Necessary and sufficient conditions for the well sech(r)/r to bind

In the continuum in three dimensions, H = −∇² − g v(r) (ħ = 1, mass ½), with v(r) = sech(r)/r. For angular momenta ℓ = 0, 1, 3, 4, 6, 7 and 15, bound the coupling at which the first bound state appears.

Bounds and their coefficients are rounded outwards (lower bounds down, sufficient couplings up). The table of lower bounds and the errors come from the printed numbers.

With t = ln r and λ = ℓ + ½, a sector binds exactly when some w(t), which stands for √r times the radial function, has ∫(w′² + λ²w²) dt < g∫q w² dt, where q = r²v. Hölder's inequality and the sharp Sobolev inequality on the line then require g^p I(p) ≥ C(2λ)^(2p−1), with I(p) = ∫q^p dt and C = p^p Γ(p)²/((p − 1)^(p−1) Γ(2p)) (Glaser–Martin–Grosse–Thirring). p = 1 is Bargmann's condition.

I(1) = ∫ sech(r) dr ≈ 1.57080, so g ≥ 1.2732λ
I(5/4) = ∫ r^(1/4) (sech(r))^(5/4) dr ≈ 1.23855, so g ≥ 2.1728λ^(6/5)
I(3/2) = ∫ √r (sech(r))^(3/2) dr ≈ 1.00384, so g ≥ 2.5472λ^(4/3)
I(2) = ∫ r sech²(r) dr ≈ 0.693147, so g ≥ 2.7738λ^(3/2)
I(3) = ∫ r² sech³(r) dr ≈ 0.367096, so g ≥ 2.6968λ^(5/3)
I(4) = ∫ r³ sech⁴(r) dr ≈ 0.208395, so g ≥ 2.5396λ^(7/4)
I(6) = ∫ r⁵ sech⁶(r) dr ≈ 0.0739129, so g ≥ 2.3030λ^(11/6)
p → ∞ is Hardy's bound. q peaks at r ≈ 1.20, where dq/dr = (1 − r tanh(r)) sech(r) vanishes, and q ≤ 0.66275 gives g ≥ 1.5088λ².

The resulting lower bounds on g are:
ℓ | p = 1 | 5/4 | 3/2 | 2 | 3 | 4 | 6 | ∞
0 | 0.636 | 0.945 | 1.010 | 0.980 | 0.849 | 0.755 | 0.646 | 0.377
1 | 1.90 | 3.53 | 4.37 | 5.09 | 5.300 | 5.16 | 4.84 | 3.39
3 | 4.45 | 9.77 | 13.5 | 18.1 | 21.7 | 22.74 | 22.895 | 18.4
4 | 5.72 | 13.2 | 18.9 | 26.4 | 33.0 | 35.3 | 36.295 | 30.5
6 | 8.27 | 20.5 | 30.8 | 45.9 | 61.0 | 67.1 | 71.22 | 63.7
7 | 9.54 | 24.3 | 37.3 | 56.9 | 77.4 | 86.3 | 92.5 | 84.8
15 | 19.7 | 58.2 | 98.4 | 169 | 259 | 307 | 350 | 362

As v never rises, the s wave also needs √g ∫√v dr ≥ π/2 (Calogero–Cohn), and ∫√v dr ≈ 3.01912 gives g ≥ 0.27.

Any trial w gives a sufficient coupling, the left side's integral over the right's. Calogero's has a kink at r = R, and the Sobolev optimizers are smooth.
ℓ = 0: √min(r/R, R/r) with R = 1 gives 1/0.81646, or 1.23. √sech(ln(r/0.95)) gives (3π/8)/1.14660, or 1.0275.
ℓ = 1: min(r/R, R/r)^(3/2) with R = 1.1 gives 3/0.39246, or 7.65. sech²(3 ln(r)/4) gives (24/5)/0.896487, or 5.355.
ℓ = 3: min(r/R, R/r)^(7/2) with R = 1.2 gives 7/0.18422, or 38.0. sech⁵(7 ln(r/1.1)/10) gives (512/33)/0.672442, or 23.073.
ℓ = 4: min(r/R, R/r)^(9/2) with R = 1.2 gives 9/0.14479, or 62.2. sech⁵(9 ln(r/1.1)/10) gives (1536/77)/0.548258, or 36.385.
ℓ = 6: min(r/R, R/r)^(13/2) with R = 1.2 gives 13/0.10111, or 128.6. sech⁸(13 ln(r/1.1)/16) gives (32768/935)/0.485345, or 72.21.
ℓ = 7: min(r/R, R/r)^(15/2) with R = 1.2 gives 15/0.087811, or 170.9. sech⁸(15 ln(r/1.2)/16) gives (98304/2431)/0.427339, or 94.63.
ℓ = 15: min(r/R, R/r)^(31/2) with R = 1.2 gives 31/0.042694, or 727. sech⁸(31 ln(r/1.2)/16) gives (1015808/12155)/0.215002, or 388.7.

A validated node count gives the true thresholds, and relative errors are measured from the middle of its interval. The table has them for the better upper bound and for the best finite p above. Its last columns share out the latter's loss, unless that is negligible, between the two inequalities, in the true state (uncertified).
ℓ | between | upper bound's error | p | its error | Hölder's share | Sobolev's
0 | 1.02377 and 1.02378 | 0.36% | 3/2 | 1.3% | 79% | 21%
1 | 5.3354 and 5.3355 | 0.37% | 3 | 0.66% | 71% | 29%
3 | 22.9924 and 22.9925 | 0.35% | 6 | 0.42% | 58% | 42%
4 | 36.3447 and 36.3448 | 0.11% | 6 | 0.14% | 70% | 30%
6 | 72.101 and 72.102 | 0.15% | 6 | 1.2% | 55% | 45%
7 | 94.505 and 94.506 | 0.13% | 6 | 2.1% | 54% | 46%
15 | 382.37 and 382.38 | 1.7% | 6 | 8.5% | 53% | 47%